How a Zeeman field on C4 polarizes the rest of phenylborane

Phenylborane, C₆H₇B, is the planar ring C(BH₂)–CH–CH–CH–CH–CH, numbered 1 to 6 in that order, with B7 on C1. The ring atoms lie on a circle in the yz plane, with z pointing from its centre to C1 and numbers increasing from +z towards +y, and outside bonds are radial (120° angles within substituents). Its bonds, and their symmetric copies, are C1–C2 = 1.41, C2–C3 = 1.40, C3–C4 = 1.40, C1–B7 = 1.54, B–H = 1.19 and C–H = 1.09 Å. Ĥ is the Coulomb Hamiltonian of 6 π electrons (42 more are frozen) in 7 orbitals: π₁² π₂² π₃² of Hartree–Fock (RHF) in cc-pVDZ, and the 4 virtual π combinations closest to the STO-3G space. Its rounded integrals define a finite-basis problem, not the continuum one. Energies are in Eh, with totals counted from E(RHF) = −255.979 Eh. The Fock levels are π₁ −0.502, π₂ −0.344 (34% on C1), π₃ −0.339 (26% each on C3 and C5), π₄ 0.153 (48% on B7), π₅ 0.237 (26% each on C2 and C6), π₆ 0.311 (39% on B7) and π₇ 0.476 (24% on C1). Percentages are uncertified weights of orbitals on atoms and, below, of vectors in excitations i → a of the RHF determinant (only the largest are listed).

ψ is the lowest of 260 ¹A₁ states (in C₂v), with energy E₀. Let O_b be the π spin S_z on atom b, in Löwdin-orthogonalized projections of the valence STO-3G functions. Adding −εO_a to Ĥ, where a is C4, changes ⟨O_b⟩ by εR_b to first order. Bound R_b, first when b is B7. Bounds are rounded outwards. Widths are taken from the printed bounds; other table entries, intermediate steps and diagnostics use unrounded values.

As an exception, the self-response's ratio to the uncoupled one comes from the printed numbers. Its range is rounded outwards.

R_b = 2⟨f|K⁻¹|g⟩, where K = Ĥ − E₀, and f and g are O_aψ and O_bψ, both triplets. An untimed diagonalization, then verified, supplies ψ and the gap in K ⪰ Δ for each symmetry in which f has a part:
symmetry | states | lowest state | Δ | f consists of | ‖f‖ | ‖g‖ | ⟨f, g⟩
³A₁ | 290 | 52% π₂ → π₄ | 0.181 | 26% π₂ → π₆ and 22% π₂ → π₄ | 0.3977 | 0.18 | −0.0061

For any x and y, with residuals r = f − Kx and s = g − Ky, J = ⟨f, y⟩ + ⟨x, s⟩ is off by ⟨r|K⁻¹|s⟩. As ‖2K⁻¹ − 1/Δ‖ ≤ 1/Δ, R_b lies in 2J + (⟨r, s⟩ ± ‖r‖‖s‖)/Δ (Barnsley–Robinson). With x = y = 0 this is (−0.006090 ± 0.3977×0.1800)/0.181 ≈ [−0.43, 0.37]. Taking x = f/ω, with f's mean excitation energy ω = 0.287, and y likewise, gives −0.0721 + (−0.003941 ± 0.1721×0.04879)/0.181 ≈ [−0.141, −0.047]. Later rows make J stationary in larger spaces: the span of O_cψ over all atoms c, or excitations of the determinant. Widths are relative to the uncertified R_b = −0.110.
x and y | dimension | ms | 2J | centre shift | ± | R_b | relative width | R_a
x = y = 0 | 0 | 2 | 0 | −0.034 | 0.396 | [−0.43, 0.37] | 727% | [0.00, 1.75]
x ∝ f, y ∝ g | 1 | 2 | −0.0721 | −0.0218 | 0.0464 | [−0.141, −0.047] | 85% | [1.10, 1.43]
span of all O_cψ | 4 | 2 | −0.0955 | −0.0194 | 0.0297 | [−0.145, −0.085] | 55% | [1.14, 1.47]
singles | 7 | 3 | −0.075 | −0.069 | 0.275 | [−0.43, 0.14] | 518% | [0.91, 2.31]
up to doubles | 47 | 3 | −0.08 | −0.065 | 0.239 | [−0.39, 0.10] | 445% | [1.00, 2.24]
up to triples | 155 | 3 | −0.1087 | −0.0053 | 0.0215 | [−0.136, −0.092] | 40% | [1.24, 1.36]
up to quadruples | 251 | 5 | −0.1091 | −0.0037 | 0.0097 | [−0.123, −0.103] | 18% | [1.251, 1.306]
up to quintuples | 287 | 6 | −0.1098067 | 0.0000144 | 0.0000285 | [−0.109821, −0.109763] | 0.053% | [1.256844, 1.256889]

The 4 vectors made from the correlated ψ give an interval 8.2 times narrower than the 47 excitations of the determinant.

For all atoms, beside the uncertified sum over uncoupled RHF orbitals:
b | bonds from C4 | ⟨f, g⟩ | uncoupled | x ∝ f, y ∝ g | span of all O_cψ | up to quintuples | first of all the trial spaces to fix the sign
C4 | 0 | 0.1582 | 0.374 | [1.10, 1.43] | [1.14, 1.47] | [1.256844, 1.256889] | x ∝ f, y ∝ g
C3, C5 | 1 | −0.0792 | −0.146 | [−0.82, −0.53] | [−0.85, −0.56] | [−0.667638, −0.667605] | x ∝ f, y ∝ g
C2, C6 | 2 | 0.0156 | 0.004 | [0.14, 0.44] | [0.19, 0.48] | [0.304971, 0.305000] | x ∝ f, y ∝ g
C1 | 3 | −0.0250 | −0.067 | [−0.54, −0.21] | [−0.60, −0.31] | [−0.421847, −0.421759] | x ∝ f, y ∝ g
B7 | 4 | −0.0061 | −0.024 | [−0.141, −0.047] | [−0.145, −0.085] | [−0.109821, −0.109763] | x ∝ f, y ∝ g

Alternation of the sign with the number of bonds provably fails at B7. By the best bounds on R_a, the self-response is 3.36 to 3.37 times the uncoupled one.